Ranking 4 shapes of H₆⁵⁺

Shape I: Sites 1–6 are fixed at (0,0,2), (1,1,1), (1,1,3), (2,2,0), (2,2,2) and (2,2,4), in units of 1.6/√3.
Shape II: Sites 1–6 are fixed at (0,0,0), (0,2,0), (1,1,1), (1,3,1), (2,2,0) and (3,3,1), in units of 1.6/√3.
Shape III: Sites 1–6 are fixed at (0,2,2), (1,1,1), (2,0,2), (2,2,0), (2,2,2) and (3,3,3), in units of 1.6/√3.
Shape IV: Sites 1–6 are fixed at (0,1,0), (1,0,1), (2,1,0), (2,1,2), (2,3,2) and (3,2,1), in units of 1.6/√3.
Each site holds a proton. An electron in ℝ³ has H = −½Δ − Σ Zᵢ/rᵢ in atomic units, Zᵢ being the 6 charges and rᵢ its distances to them. How do I, II, III and IV rank by the ground energy E, and by E + U with the nuclear repulsion U?

Bounds are rounded outwards (lower ones down, upper ones up). Differences and the percentage come from the printed bounds.

First, each one's point group, its repulsion, and the upper bound from an atomic orbital exp(−Zᵢrᵢ) on the best site:
I (C₂v): U = 6/1.6 + 3/√(10.24/3) + 1/√(20.48/3) + 2/√(28.16/3) + 2/3.2 + 1/√(40.96/3) is in [7.3049, 7.3050]. Site 2 feels the potential 3/1.6 + 1/1.85 + 1/3.06 ≈ 2.74, and gives E ≤ −3.00.
II (C₂): U = 6/1.6 + 4/√(10.24/3) + 2/√(20.48/3) + 2/√(28.16/3) + 1/√(48.64/3) is in [7.5816, 7.5817]. Site 3 feels the potential 3/1.6 + 1/1.85 + 1/2.61 ≈ 2.80, and gives E ≤ −3.05.
III (C₃v): U = 5/1.6 + 3/√(10.24/3) + 3/√(20.48/3) + 3/√(28.16/3) + 1/3.2 is in [7.1886, 7.1887]. Site 5 feels the potential 2/1.6 + 3/1.85 ≈ 2.87, and gives E ≤ −3.12.
IV (C₂): U = 6/1.6 + 3/√(10.24/3) + 3/√(20.48/3) + 2/√(28.16/3) + 1/3.2 is in [7.4872, 7.4873]. Site 3 feels the potential 2/1.6 + 2/1.85 + 1/2.61 ≈ 2.71, and gives E ≤ −2.99.

By Lieb's monotonicity theorem, E can't fall if none of the 15 distances shrinks. No matching of equal nuclei does that for any two of I, II, III and IV.

Write E = −k²/2. Relative to −½Δ + k²/2, each k/rᵢ has the eigenvalue 1/n on the nth shell of Sturmians (hydrogen orbitals with exponent k) about its site. Raising these to 1/(N+1) past shell N can only strengthen the attraction, and dropping them only weaken it, so finite matrices enclose E (Birman–Schwinger). The table has these enclosures, and how many of the 6 pairs they order.
N | I | II | III | IV | by E | by E+U | time
2 | [−4.06, −2.32] | [−4.11, −2.47] | [−4.05, −2.33] | [−4.07, −2.39] | 0 | 0 | 40 ms
4 | [−3.53, −3.31] | [−3.65, −3.45] | [−3.55, −3.35] | [−3.58, −3.39] | 0 | 2 | 60 ms
6 | [−3.497, −3.462] | [−3.620, −3.589] | [−3.516, −3.484] | [−3.547, −3.516] | 4 | 5 | 0.1 s
8 | [−3.491, −3.475] | [−3.615, −3.601] | [−3.510, −3.496] | [−3.541, −3.527] | 6 | 6 | 0.4 s
10 | [−3.4877, −3.4800] | [−3.6120, −3.6052] | [−3.5074, −3.5002] | [−3.5379, −3.5309] | 6 | 6 | 1.7 s

With the best bounds above, the differences in E are IV − II in [0.067, 0.082], III − IV in [0.023, 0.038] and I − III in [0.012, 0.028]. So II < IV < III < I. The widest enclosure is 6.6% of the least difference between II and I, 0.1175. Despite a smaller U, III binds the electron better than I. The single orbitals wrongly put III below II, I below IV and III below IV. The differences in E + U are I − III in [0.128, 0.144], IV − I in [0.124, 0.140] and II − IV in [0.013, 0.028]. So III < I < IV < II.